Ground-state energy of soft matter on a line with the soft-core repulsion 1/(1 + (r/5)¹²)

Identical classical particles lie on a line at mean density 1, with the pair energy v(r) = 1/(1 + (r/5)¹²). They may coincide. Bound e₀, the infimum of the energy per particle e over all periodic configurations, with any cell and any number of particles in it.

Bounds are rounded outwards (lower ones down, upper ones up). Unless stated otherwise, gaps come from the printed bounds, and shares of the gap are rounded so that they add up.

Poisson summation gives, for any smooth and rapidly falling radial h,
e = [ĥ(0) − h(0)]/2 + ½ Σ n (v − h)(r) + ½ Σ m ĥ(k),
where n is the mean number of partners at distance r, m ≥ 0 is the Bragg intensity at |k| > 0 (1 for each reciprocal vector of a lattice), and transforms use exp(−2πik·x). The first term is Cohn and Kumar's bound if h ≤ v and ĥ ≥ 0. Numerically v̂(0) = 10.115, and v̂ dips to −1.8 at k = 0.14, so h = v isn't allowed. The evenly spaced crystal has its first Bragg shell at 1.000, and putting that at the dip would take (1.000/0.14) = 7.1 particles per site.

The best trial crystal from a wider scan, and four of its rivals, with each pair on a site costing v(0) = 1. Both v and e use the unrounded r, and e covers all shells, with the tail bounded.
crystal | per site | first three r (n) on other sites | v(r) | e, at most
evenly spaced | 6 | 6 (12), 12 (12), 18 (12) | 0.101, 2.74×10⁻⁵, 2.11×10⁻⁷ | 3.1053
evenly spaced | 7 | 7 (14), 14 (14), 21 (14) | 0.0173, 4.31×10⁻⁶, 3.3×10⁻⁸ | 3.122
evenly spaced | 8 | 8 (16), 16 (16), 24 (16) | 0.00354, 8.67×10⁻⁷, 6.7×10⁻⁹ | 3.529
evenly spaced | 9 | 9 (18), 18 (18), 27 (18) | 0.000864, 2.11×10⁻⁷, 1.6×10⁻⁹ | 4.008
evenly spaced | 3 | 3 (6), 6 (6), 9 (6) | 0.998, 0.101, 0.000864 | 4.30
Thick alternating slabs of two crystals do better: evenly spaced with 7 per site (volume 0.93 per particle, e ≤ 3.28311) and evenly spaced with 6 per site (volume 1.06 per particle, e ≤ 2.81686). The lever rule gives them 6/13 and 7/13 of the particles, so e₀ ≤ 3.0321.

A certificate of degree 3. With x = 0.025πr² and y = πk²/0.025, the transform takes x, x², x³ times e⁻ˣ to 0.5 − y, 0.75 − 3y + y², 1.875 − 11.25y + 7.5y² − y³ times 0.025^(−1/2) e⁻ʸ. So
h = (0.9999 + 0.1861x + 0.2252x² − 0.08122x³) e⁻ˣ has
ĥ = 0.025^(−1/2) (1.1095625 + 0.052025y − 0.38395y² + 0.08122y³) e⁻ʸ.
Interval arithmetic proves h ≤ v and ĥ ≥ 0. It's nearly tight at r = 0 (v = 1.000, h = 0.9999), r = 6.42 (v = 0.04744, h = 0.04741) and k = 0.16 (ĥ = 0.0019). With ĥ(0) = 7.0175 it gives e₀ ≥ 3.008.

Higher degrees, verified in the same way, with the best of five widths. Gaps are relative to the correlation energy, 2.026, by which the upper bound undercuts the 5.058 of uncorrelated particles. The shells (uncertified) are the first with a weight over 0.001 in the relaxed optimum, the cheapest n, m ≥ 0 that obey Poisson's formula to that degree. No configuration need have them.
degree | x/πr² | r (n) | k (m) | lower bound | gap | seconds (for that width)
3 | 0.025 | 0 (5.41), 6.423 (12.9) | 0.156 (2.02) | 3.0093 | 1.1% | 0.08
7 | 0.025 | 0 (5.41), 6.414 (12.8), 12.829 (12.8) | 0.156 (2), 0.312 (2) | 3.0146 | 0.86% | 0.1
15 | 0.012 | 0 (5.41), 6.414 (12.8), 12.828 (12.8) | 0.156 (2), 0.312 (2) | 3.0146 | 0.86% | 0.3
Degrees 27 and 41 gave no better verified bound. So 3.0146 ≤ e₀ ≤ 3.0321.

The gap, from unrounded values, shell by shell in the best trial state (within a slab, m is multiplied by its density):
crystal, per site | shell | n or m | share of gap
evenly spaced, 7 | r = 0 | 6 | under 0.1%
evenly spaced, 7 | r = 6.51 | 14 | 5.2%
evenly spaced, 7 | k = 0.154 | 2.15 | 0.5%
evenly spaced, 7 | k = 0.307 | 2.15 | 0.2%
evenly spaced, 6 | r = 0 | 5 | under 0.1%
evenly spaced, 6 | r = 6.36 | 12 | 2.0%
evenly spaced, 6 | k = 0.157 | 1.89 | 0.1%
evenly spaced, 6 | k = 0.314 | 1.89 | under 0.1%
The density difference between the slabs, which is intensity near k = 0, supplies 85.9%. Farther shells supply 6.1%.

The last h also proves e₀ ≥ 3.5146ρ − 0.5 at every density ρ. If no two particles are closer than r₀, h ≤ v is only needed beyond it, and degree 41 gives e ≥ 3.0181 for r₀ = 0.1, e ≥ 3.0291 for r₀ = 0.2 and e ≥ 3.0472 for r₀ = 0.3. So no configuration that keeps all particles 0.3 apart can reach e₀.

The relaxed optimum ignores that particles are indivisible. Its shells, unrounded, give the count X in a random interval of length 6.4 the variance 0.09, but an integer with that mean has at least 0.24. Averaging (X − 6)(X − 7) ≥ 0 gives Yamada's condition Σ n γ(r) ≥ 34.8, where γ is the overlap of two such windows, which ends at r = 6.4. So h + λγ ≤ v adds 17.4λ to the bound. With λ ≈ 0.0060 and a new h of degree 15, 3.0148 ≤ e₀ ≤ 3.0321, which closes 1.1% of the gap. The first shells move to r (n) = 0 (5.44), 6.437 (12.9), 12.875 (12.9), 19.313 (12.9).